Delsarte–Yudin bounds for 22 pure states on ℂP⁷ with the Riesz repulsion 1/√r

N = 22 pure states of a system with 8 levels act as classical particles. Unit vectors x and y have the distance r = √(1 − |⟨x,y⟩|²). The energy E sums 1/√r over all 231 pairs, and E₀ is its minimum.

Bounds are rounded outwards (lower ones down, upper ones up). Gaps come from the printed bounds.

With t = |⟨x,y⟩|², a pair has f(t) = 1/(1 − t)^(1/4). The zonal polynomials of ℂP⁷ are P₁ = (8t − 1)/7, P₂ = (45t² − 18t + 1)/28, P₃ = (220t³ − 165t² + 30t − 1)/84, P₄ = (1001t⁴ − 1144t³ + 396t² − 44t + 1)/210, … By the addition theorem, each structure factor S_k = 1 + (1/11) Σ_pairs P_k(t) is a sum of squares. For h = Σ c_k P_k,
E = 242 c₀ − 11 h(1) + Σ_pairs (f − h) + 11 Σ_(k≥1) c_k S_k,
so E₀ ≥ 242 c₀ − 11 h(1) if h ≤ f and c₁, c₂, … ≥ 0.

Where should h touch f? The uniform moments are ⟨t^j⟩ = 1/8, 1/36, … If S₁ to S_m vanished, a particle's 21 partners would have Σ t^j = 22⟨t^j⟩ − 1 = 7/4, −7/18, … up to j = m. Rule m, the Gauss or Radau quadrature for these sums, puts w partners at each root t of a polynomial. As f's derivatives are nonnegative, its Hermite interpolant there is an h ≤ f. Each has c_k ≥ 0, and proves E₀ ≥ 11 Σ w f. The last column is the rule's own 1 + Σ w P_(m+1)(t), which no real configuration can make negative. All entries are calculated from the unrounded t and w.
m | polynomial | t (w) | f(t) | lower bound | S_(m+1)
1 | 12t − 1 | 1/12 (21) | 1.022 | 236.079958 | 0.86
At m = 2, the rule has a root outside (0, 1). Rule 1 has S₃ = 1.1, S₄ = 0.95, S₅ = 1.0, S₆ = 1.0, S₇ = 1.0, and nothing negative up to k = 12, so by duality those degrees add nothing.

The tangent at t = 0.083 is, to 8 decimals,
h = 1.02189828 + 0.27859822(t − 0.083)
= 0.99877462 + 0.27859822t
= 1.0335994 + 0.24377344 P₁.
Here f − h = (t − 0.083)² f⁽²⁾(ξ)/2 ≥ 0, h(1) = 1.27737284 and E₀ ≥ 236.07995.

The best of 1000 numerical descents has, numerically, 22 inequivalent sites, with t from 0.076 to 0.089. Its verified energy gives 236.079958 ≤ E₀ ≤ 236.080163. Random positions average 239.556, so the correlation energy (the amount that the upper bound saves) is 3.476. Relative to the correlation energy, the gap is 0.0059% at degree 1.

Of the remaining gap of 0.000205, Σ (f − h) supplies 94.7% (all shares are uncertified, and from unrounded values). Here the trial's pairs are assigned to the relaxed optimum's nearest shell in t:
r | partners, relaxed | partners, trial | share of gap
0.957 | 21.0 | 21 | 94.7%
The S_k supply 5.3%. Forbidding P_k at degree 1 adds the last column to the relative gap. A 0 means zero within the solvers' tolerance.
k | c_k | relaxed S_k | trial S_k | share of gap | loss
1 | 0.244 | 0 | 4.0×10⁻⁶ | 5.3% | 146%

No slack term can exceed the gap, so a ground state has every r in [0.94, 0.975] (by interval bounds on the last f − h; the trial's least is 0.954) and S₁ ≤ 0.000205/(11c₁) ≤ 7.7×10⁻⁵.